Delsarte–Yudin and Cohn–Woo three-point bounds for 47 particles on the sphere S⁵ with the Riesz repulsion 1/r⁴

N = 47 classical particles lie on the unit sphere in ℝ⁶, and r is the chord between two. The energy E sums 1/r⁴ over all 1081 pairs, and E₀ is its minimum.

Bounds are rounded outwards (lower ones down, upper ones up). The percentages that pairs and triples leave or close come from the printed bounds, and shares of the slack are rounded so that they add up.

With t = x·y = 1 − r²/2, a pair has f(t) = 1/(2 − 2t)². The zonal polynomials of S⁵ are P₁ = t, P₂ = (6t² − 1)/5, P₃ = (8t³ − 3t)/5, P₄ = (80t⁴ − 48t² + 3)/35, P₅ = (24t⁵ − 20t³ + 3t)/7, P₆ = (112t⁶ − 120t⁴ + 30t² − 1)/21, … By the addition theorem, each structure factor S_k = 1 + (2/47) Σ_pairs P_k(t) is a sum of squares. For h = Σ c_k P_k,
E = 1104.5 c₀ − 23.5 h(1) + Σ_pairs (f − h) + 23.5 Σ_(k≥1) c_k S_k,
so E₀ ≥ 1104.5 c₀ − 23.5 h(1) if h ≤ f and c₁, c₂, … ≥ 0.

Where should h touch f? The uniform moments are ⟨t^j⟩ = 0, 1/6, 0, 1/16, 0, 1/32, … If S₁ to S_m vanished, a particle's 46 partners would have Σ t^j = 47⟨t^j⟩ − 1 = −1, 41/6, −1, 31/16, −1, 15/32, … up to j = m. Rule m, the Gauss or Radau quadrature for these sums, puts w partners at each root t of a polynomial. As f's derivatives are nonnegative, its Hermite interpolant there is an h ≤ f. Each has c_k ≥ 0, and proves E₀ ≥ 23.5 Σ w f. The last column is the rule's own 1 + Σ w P_(m+1)(t), which no real configuration can make negative. All entries are calculated from the unrounded t and w.
m | polynomial | t (w) | f(t) | lower bound | S_(m+1)
1 | 46t + 1 | −0.022 (46) | 0.2395 | 258 | −8.2
2 | (t + 1)(54t − 7) | −1 (6.16), 0.130 (39.84) | 0.06250, 0.3300 | 317.9 | −8.1
3 | 48t² + 6t − 7 | −0.449 (20.58), 0.324 (25.42) | 0.1190, 0.5478 | 384.8 | −1.9
4 | (t + 1)(56t² − 2t − 7) | −1 (1.23), −0.336 (23.19), 0.372 (21.58) | 0.06250, 0.1400, 0.6336 | 399.44 | −0.60
5 | 32t³ + 24t² − 6t − 3 | −0.840 (2.67), −0.292 (22.72), 0.382 (20.61) | 0.07381, 0.1498, 0.6551 | 401.85 | 2.9
At m = 6, the rule has a root outside (−1, 1). Rule 5 has S₇ = 2.0, S₈ = −0.53, S₉ = 0.73, S₁₀ = 1.4, S₁₁ = 1.2. Imposing S_k ≥ 0 up to k = 20 gives 401.97.

For an explicit h of degree 5, round the nodes to −0.8, −0.8, −0.3, −0.3, 0.4, 0.4 (doubled where h is tangent). Calculated unrounded and shown to 5 decimals, f's divided differences are
order 0: 0.07716, 0.07716, 0.14793, 0.14793, 0.69444, 0.69444
order 1: 0.08573, 0.14154, 0.22758, 0.78074, 2.31481
order 2: 0.11161, 0.17209, 0.79022, 2.19154
order 3: 0.12097, 0.51511, 2.00189
order 4: 0.32844, 1.23899
order 5: 0.75878
h = 0.07716 + 0.08573(t + 0.8) + 0.11161(t + 0.8)² + 0.12097(t + 0.8)²(t + 0.3) + 0.32844(t + 0.8)²(t + 0.3)² + 0.75878(t + 0.8)²(t + 0.3)²(t − 0.4)
= 0.24184 + 0.45666t + 0.78422t² + 1.45817t³ + 1.69426t⁴ + 0.75878t⁵
= 0.47843 + 1.14575 P₁ + 1.50065 P₂ + 1.30655 P₃ + 0.74124 P₄ + 0.22131 P₅.
Here f − h = (t + 0.8)²(t + 0.3)²(t − 0.4)² f⁽⁶⁾(ξ)/720 ≥ 0, h(1) = 5.39393 and E₀ ≥ 401.6.

Could real particles follow rule 5? Call its shells A, B, C. The polynomials ℓ_a = Σ ℓ_ak P_k that are 1 on shell a and 0 on the others are 0.0822 − 0.1348 P₁ + 1.2427 P₂, 0.418 − 1.2391 P₁ − 2.2538 P₂, 0.4998 + 1.3738 P₁ + 1.0112 P₂. Sums of their products would be uniform averages, so a pair in shell c, at t, would carry 47 Σ ℓ_ak ℓ_bk P_k(t)/n_k − ℓ_a(1)δ_bc − ℓ_b(1)δ_ac triangles with the other sides a and b, where n_k = 1, 6, 20 counts harmonics. The table uses the unrounded t and ℓ, and takes each triangle on one of its sides.
ab on c | Gram determinant | count
AA on A | −2.306 | 0.167
AB on A | −0.91 | −0.671
AC on A | −0.019 | 2.176
BB on A | −0.02 | 5.834
BC on A | 0.25 | 17.558
CC on A | −0.244 | 0.874
BB on B | 0.695 | 9.684
BC on B | 0.749 | 11.35
CC on B | 0.537 | 7.192
CC on C | 0.673 | 11.565
The count is negative for AB on A. The count is positive, although a negative determinant forbids the triangle, for AA on A, AC on A, BB on A and CC on A.

For three distinct particles x, y, z let u = x·y, v = x·z, p = y·z − uv and q = (1 − u²)(1 − v²). The zonal polynomials of the azimuths about x become Q₀ = 1, Q₁ = p, Q₂ = (5p² − q)/4, Q₃ = (7p³ − 3pq)/4, Q₄ = (21p⁴ − 14p²q + q²)/8, Q₅ = (33p⁵ − 30p³q + 5pq²)/8, … Averaged over triples, M_k[i, j] = 45⟨u^i v^j Q_k⟩ + ⟨u^(i+j) (1 − u²)^k⟩ is positive semidefinite, by the same addition theorem, and the Gram determinant requires q ≥ p². A semidefinite program adds this up to total degree D, and interval arithmetic verifies its bound.
D | moments | nearest shells t (w) with w > 0.06, uncertified | lower bound | seconds
10 | 66 | …, −0.91 (0.8), −0.45 (10.5), −0.19 (14.2), 0.39 (19.9), 0.56 (0.1) | 402.84 | 0.7
12 | 101 | …, −0.48 (8.5), −0.24 (14.8), 0.04 (2.1), 0.39 (19.3), 0.56 (0.1) | 403.45 | 0.8
14 | 146 | …, −0.54 (3.3), −0.37 (11.9), −0.14 (9.5), 0.25 (2.2), 0.4 (17.9) | 403.65 | 7.0
16 | 203 | …, −0.41 (14), −0.26 (4.8), −0.03 (6.9), 0.34 (3.5), 0.41 (15.5) | 404.00 | 29

The best of 1000 numerical descents has, numerically, 9 kinds of site, with t from −0.996 to 0.507. Its verified energy gives 404.00 ≤ E₀ ≤ 406.26. Pairs alone leave 1.1% of the upper bound. Triples close 20.3% of that at D = 10, 34.5% at D = 12, 39.2% at D = 14 and 47.3% at D = 16, leaving 0.56%.

At D = 12 the gain over pairs (uncertified) falls to 78% without M₀, 36% without M₁, 55% without M₂ and 78% without M₃. It stays above 95% without any one of q ≥ p², M₄ and M₅. These tests don't cover the other constraints. At D = 16, S₁ to S₉ are 0, 0.00067, 0, 0.00085, 0.061, 3.4, 0.46, 1.1, 0.11 in the relaxed optimum (where 0 means under 10⁻⁴) and 1.2×10⁻⁵, 6.3×10⁻⁵, 0.0036, 0.019, 0.10, 3.4, 0.29, 1.1, 0.15 in the trial. On the trial, the certificate's slack comes from penalized triangles (42%), M₃ (20%), M₄ (13%), M₂ (13%) and smaller terms (12%). No pair's slack can exceed the gap, so interval bounds on it show that a ground state has every r ≥ 0.49.